Local energies of the spin-½ Ising–Heisenberg sawtooth chain with a field along z

Each cell n ∈ ℤ has spins aₙ and bₙ of length ½ (ħ = 1), and

H = Σₙ [aᶻₙbᶻₙ + bᶻₙaᶻₙ₊₁ + 2 aₙ·aₙ₊₁ − 0.25 (aᶻₙ + bᶻₙ)].

Bound the ground-state energy per cell, e, by Barta's inequality with Jastrow functions.

Bounds are rounded outwards (lower ones down, upper ones and ⟨H⟩ up). Gaps come from the printed bounds.

Turning a₁, a₃, … by π about z leaves no positive off-diagonal element. The ground state is then nonnegative, so for any ψ > 0, e is an average of the local energy Hψ/ψ per cell over configurations, and at least its minimum. A pattern lists the sites in the order a₁, b₁, a₂, … and repeats.

For ψ = 1 the local energy is 0.75 on ↑↑, 0 on ↑↓, 1.25 on ↓↓, 0.375 on ↑↑↑↓, −1.625 on ↑↑↓↑, −1.5 on ↑↑↓↓ and −1.375 on ↑↓↓↓, and a search of all patterns finds nothing lower than −1.625.

For ψ = Πₙ u^(2 (aᶻₙbᶻₙ + bᶻₙaᶻₙ₊₁)) v^(2 aᶻₙaᶻₙ₊₁), lowering aᶻₙ and raising aᶻₙ₊₁ multiplies ψ by u^(−2bᶻₙ₋₁ + 2bᶻₙ₊₁) v^(−2aᶻₙ₋₁ + 2aᶻₙ₊₂) (with the values before the move).

pattern | local energy | at u = 6/7, v = 5/7
↑↑ | 0.75 | 0.7500
↑↓ | 0 | 0.0000
↓↓ | 1.25 | 1.2500
↑↑↑↓ | 0.375 | 0.3750
↑↑↓↑ | −0.625 − v² | −1.1352
↑↑↑↑↓↑↓↑ | −0.125 − 0.5v⁻² | −1.1050
↑↑↑↑↓↓↓↑ | 0.1875 − 0.5u⁻²v⁻² | −1.1464
↑↑↓↑↓↑↑↓ | −0.3125 − 0.5u²v⁻² | −1.0325

Each piece of the local energy depends on at most seven consecutive spins, so a configuration is a path through overlapping words, and the lowest is a cycle. The table shows a few, including the lowest from a search of them all, the pattern ↑↑↑↑↓↓↓↑, so e ≥ −1.1464.

For ψ = Πₙ u^(2 (aᶻₙbᶻₙ + bᶻₙaᶻₙ₊₁)) v^(2 aᶻₙaᶻₙ₊₁) w^(2 aᶻₙaᶻₙ₊₂) t^(2 aᶻₙaᶻₙ₊₃), lowering aᶻₙ and raising aᶻₙ₊₁ multiplies ψ by u^(−2bᶻₙ₋₁ + 2bᶻₙ₊₁) v^(−2aᶻₙ₋₁ + 2aᶻₙ₊₂) w^(−2aᶻₙ₋₂ + 2aᶻₙ₋₁ − 2aᶻₙ₊₂ + 2aᶻₙ₊₃) t^(−2aᶻₙ₋₃ + 2aᶻₙ₋₂ − 2aᶻₙ₊₃ + 2aᶻₙ₊₄).

pattern | local energy | at u = 9/10, v = 1/2, w = 13/16, t = 15/16
↑↑ | 0.75 | 0.7500
↑↓ | 0 | 0.0000
↓↓ | 1.25 | 1.2500
↑↑↑↓ | 0.375 | 0.3750
↑↑↓↑ | −0.625 − v²w⁻⁴t⁴ | −1.0681
↑↑↓↑↓↑ | −5/12 − (2/3)w²t⁻⁴ | −0.9864
↑↑↓↑↑↑↓↑↓↑↑↑↓↑↑↓↑↑↓↑↓↑↑↑↓↑↑↑↓↑↓↑↑↓ | −15/34 − (2/17)(t⁻² + t² + v²w⁻²t⁻² + v²t⁻⁴ + u²v⁻²w⁴t⁻⁴ + u²) | −1.07754

With words of 15 spins, the search finds no cycle below the pattern ↑↑↓↑↑↑↓↑↓↑↑↑↓↑↑↓↑↑↓↑↓↑↑↑↓↑↑↑↓↑↓↑↑↓, so e ≥ −1.0776.

A matrix-product state of bond dimension 32 gives e ≤ −1.027. Each row below optimizes one factor for every product of z components of its type, but for the conserved total, whose factor affects only ⟨H⟩ and is tuned for that. Distances count places in the order above. The factors printed above were simplified, so a row of the same type can do better. A gap is the distance to −1.027 as a fraction of |e| ≈ 1.027.

products | factors | e ≥ | gap | some lowest patterns | ⟨H⟩ in ψ | time without ⟨H⟩
one site | 1 | −1.625 | 58% | ↑↑↓↑ | −0.510 | 0.01 s
pairs, distance ≤ 1 | 3 | −1.625 | 58% | ↑↑↓↑ | −0.510 | 0.01 s
pairs, distance ≤ 2 | 5 | −1.12501 | 9.5% | ↑↑↓↑, ↑↑↑↑↓↑↓↑, ↑↑↓↑↓↑↑↓ | −0.796 | 0.02 s
pairs, distance ≤ 3 | 7 | −1.12501 | 9.5% | ↑↑↓↑, ↑↑↑↑↓↑↓↑, ↑↑↓↑↓↑↑↓ | −0.787 | 0.02 s
pairs, distance ≤ 4 | 9 | −1.12501 | 9.5% | ↑↑↓↑, ↑↑↓↑↓↑, ↑↑↑↑↓↑↓↑ | −0.757 | 0.05 s
pairs, distance ≤ 5 | 11 | −1.12501 | 9.5% | ↑↑↓↑, ↑↑↓↑↓↑, ↑↑↑↑↓↑↓↑ | −0.757 | 0.3 s
pairs, distance ≤ 6 | 13 | −1.068 | 4.0% | ↑↑↑↑↓↑↓↑↓↑, ↑↑↓↑↓↑↓↑↑↓↑↓ | not computed | 2 s
degree ≤ 4, distance ≤ 2 | 7 | −1.12501 | 9.5% | ↑↑↓↑, ↑↓↓↑, ↑↓↓↓ | −0.730 | 0.06 s
degree ≤ 4, distance ≤ 3 | 15 | −1.12501 | 9.5% | ↑↑↓↑, ↑↑↓↓, ↑↓↓↑ | −0.730 | 0.03 s

So local energies and that state give −1.068 ≤ e ≤ −1.027. The lower bound comes from the optimized factors of the row “pairs, distance ≤ 6”, by a separate certificate that is not printed. For comparison, locally translation-invariant density matrices on eight spins give e ≥ −1.12501 (0.3 s), a gap of 0.09801, which is 2.4 times wider than the 0.041 of local energies.